Temple and Schur bounds for Fe₃ as a sulfide-bridged linear trimer

Sites 1, 3 are Fe²⁺ (s = 2); site 2 is Fe³⁺ (s = 5/2). H = Σ J Sᵢ·Sⱼ over 3 bonds (model values, cm⁻¹):
J = 100 on 2–3
J = 70 on 1–2
J = 50 on 1–3
Bound E(S), the lowest energy of total spin S, and find the ground state's spin.

Bounds are rounded outwards (lower ones down, upper ones up), and the terms of Schur's sum are rounded up. Errors and differences come from the printed numbers.

With S(…) summing spins, H is H₀ = 100 S₂·S₃ + 70 S₁·S(2,3) plus V = −20 S₁·S₃. If S(2,3) has spin a, H₀ has Kambe's levels ε = 15 a(a+1) + 35 S(S+1) − 947.5. Also −20 S₁·S₃ ≥ −20×2×2 = −80.

By Weyl, a sector's nth level is at least its nth ε − 80; ρ is this bound for n = 2. Its first Kambe state has ⟨H⟩ = η ≥ E, where each bond of V adds J × projection factors × the dot product of the groups it joins. V's squared elements w to other states follow from 6j symbols, and only nonzero ones are listed. Temple gives E ≥ η − Σw/(ρ − η) if η < ρ. The Schur complement gives E ≥ L if L < ρ and Σ w/(ε − 80 − L) ≤ η − L.

S = 3/2, 4 multiplets: a = 1/2 at ε = −805, 3/2 at −760, 5/2 at −685, 7/2 at −580.
  η = −805 − 20×(−4/3)×(−3/2) = −845, and ρ = −840.
  To a = 3/2 at −760: w = 20²×7 = 2800
  Temple: E ≥ −845 − 2800/5 ≥ −1405.0, worse than Weyl's −885.
  Schur: L = −895.5 works, as 2800/55.5 ≤ 50.46 ≤ 50.5. Weyl's −885 is better.

S = 1/2, 2 multiplets: a = 3/2 at ε = −865, 5/2 at −790.
  η = −865 − 20×(2/15)×(−9/2) = −853, and ρ = −870.
  To a = 5/2 at −790: w = 20²×36/25 = 576
  Temple fails, as η ≥ ρ.
  Schur: L = −887 works, as 576/17 ≤ 33.89 ≤ 34.

Diagonalization certifies −870.582 ≤ E(3/2) ≤ −870.581. Errors from that upper end, relative to η − E ≈ −845 + 870.581 = 25.581, with Schur and Ritz keeping the lowest Kambe states exactly:
  Weyl: ≥ −885 (56%)
  Temple: ≥ −1405.0 (2089%)
  1 state: ≥ −895.5 (97.4%), ≤ −845 (100%)
  2 states: ≥ −872.6 (7.9%), ≤ −868.9 (6.6%)
  3 states: ≥ −870.596 (0.059%), ≤ −870.562 (0.074%)
Second-order perturbation theory, −845 − 2800/45 ≈ −907.2, is too low by 143% of η − E.

For other spins Weyl gives E(5/2) ≥ −710 from a = 1/2, E(7/2) ≥ −420 from a = 3/2, E(9/2) ≥ −30 from a = 5/2, and no less for the rest. That leaves S = 1/2 and 3/2 open. With every sector diagonalized, E(3/2) ≤ −870.581 and any other spin has E ≥ −857.97, so 3/2 is lowest, by at least 12.611 cm⁻¹.